Two electrons in He₄⁶⁺, with neighbouring nuclei 0.4 bohr apart

Nuclei of charges 2, 2, 2 and 2 are fixed at the corners of a regular tetrahedron of edge 0.4 bohr. In atomic units and in the continuum, an electron has h = −∇²/2 − Σ Zₖ/rₖ. Bound the lowest level E of H = h₁ + h₂ + 1/r₁₂.

Final and intermediate bounds are rounded outwards (lower ones down, upper ones up). Gaps come from the printed bounds.

1. The united atom. Sharing the kinetic energy and the repulsion as 1/4, 1/4, 1/4, 1/4 makes H an average of ions of charge 8. Their bare ground state has ⟨r₁₂⟩ = 35/128, so Bazley's projection gives E ≥ −64 + min(128/35, 24) = −2112/35 ≥ −60.35.

2. The two lowest levels e₁ and e₂ of h. With K = (κ² − ∇²)/2, each 1/rₖ is K/κ on e^(−κrₖ) and at most K/(2κ) on its K-orthogonal complement (Coulomb Sturmians). In K's inner product their normalized overlap is S = (1 + κd)e^(−κd) at distance d. So h's nth level is at least −κ²/2 if Σ Zₖ + λₙ ≤ 2κ, where λₙ is the nth largest eigenvalue of SₖₗZₗ.
At κ = 5.95, S is at most 0.3129 (d = 0.4), and λ₁ is at most the largest row sum:
nuclei 1, 2, 3 and 4: 2 + 6·0.3129 ≤ 3.878
As 8 + 3.878 ≤ 2·5.95, e₁ ≥ −5.95²/2 ≥ −17.71.
At κ = 4.55, S, rounded up by less than 0.001, is 0.457, and by interlacing λ₂ is at most the largest absolute row sum after subtracting 0.456 from every S:
nuclei 1, 2, 3 and 4: 2·0.544 + 6·0.001 = 1.094
As 8 + 1.094 ≤ 2·4.55, e₂ ≥ −10.36. Without repulsion, E ≥ −2·17.71 = −35.42.

3. Projecting on the unknown orbital. With Δ = e₂ − e₁, the dipole sum rule limits each coordinate's variance in h's ground state to 1/(2Δ), so ⟨r₁₂⟩ ≤ √(3/Δ) for two electrons in it. Bazley's bound 2e₁ + min(√(Δ/3), Δ) rises with both levels, so their lower bounds may stand in.
E ≥ −2·17.71 + min(√(7.35/3), 7.35) ≥ −33.86.

4. A trial state. Put both electrons in (1 + s)e^(−s) at the centre of charge, with s = 5.6r. Its kinetic energy is (3/14)·5.6², its self-repulsion is (5373/12544)·5.6, and its potential is 5.6·v(s), with v = 1/s − (1/s + 19/14 + 5s/7 + s²/7)e^(−2s).
Charge 8 at distance 0.4√(3/8): s ≤ 1.3718 and v ≥ 0.51441.
So E ≤ (3/7)·5.6² − 11.2·(8·0.51441) + (5373/12544)·5.6 ≤ −30.25.

Result: −33.86 ≤ E ≤ −30.25. Relative to the trial state's total binding, 30.25, the gaps are 99.5% (united atom), 17.1% (no repulsion) and 11.9% (sum rule). A Gaussian basis gives e₁ ≈ −16.65 and e₂ ≈ −7.68 (uncertified), with which step 3 would give −31.57. Every triplet lies above −17.71 − 10.36 = −28.07, so at least 2.18 above E.

Second case. Nuclei of charges 2, 2, 2 and 2 are fixed at the corners of a regular tetrahedron of edge 0.8 bohr.

1. The united atom. As in the last case.

2. The two lowest levels e₁ and e₂ of h.
At κ = 5.24, S is at most 0.0785 (d = 0.8), and λ₁ is at most the largest row sum:
nuclei 1, 2, 3 and 4: 2 + 6·0.0785 = 2.471
As 8 + 2.471 ≤ 2·5.24, e₁ ≥ −5.24²/2 ≥ −13.73.
At κ = 4.91, S, rounded up by less than 0.001, is 0.097, and by interlacing λ₂ is at most the largest absolute row sum after subtracting 0.096 from every S:
nuclei 1, 2, 3 and 4: 2·0.904 + 6·0.001 = 1.814
As 8 + 1.814 ≤ 2·4.91, e₂ ≥ −12.06. Without repulsion, E ≥ −2·13.73 = −27.46.

3. Projecting on the unknown orbital.
E ≥ −2·13.73 + min(√(1.67/3), 1.67) ≥ −26.72.

4. A trial state. Put both electrons in (1 + s)e^(−s) at the centre of charge, with s = 3.6r. Its kinetic energy is (3/14)·3.6², its self-repulsion is (5373/12544)·3.6, and its potential is 3.6·v(s), with v = 1/s − (1/s + 19/14 + 5s/7 + s²/7)e^(−2s).
Charge 8 at distance 0.8√(3/8): s ≤ 1.7637 and v ≥ 0.46038.
So E ≤ (3/7)·3.6² − 7.2·(8·0.46038) + (5373/12544)·3.6 ≤ −19.42.

Result: −26.72 ≤ E ≤ −19.42. Relative to the trial state's total binding, 19.42, the gaps are 211% (united atom), 41.4% (no repulsion) and 37.6% (sum rule). A Gaussian basis gives e₁ ≈ −10.92 and e₂ ≈ −6.78 (uncertified), with which step 3 would give −20.67.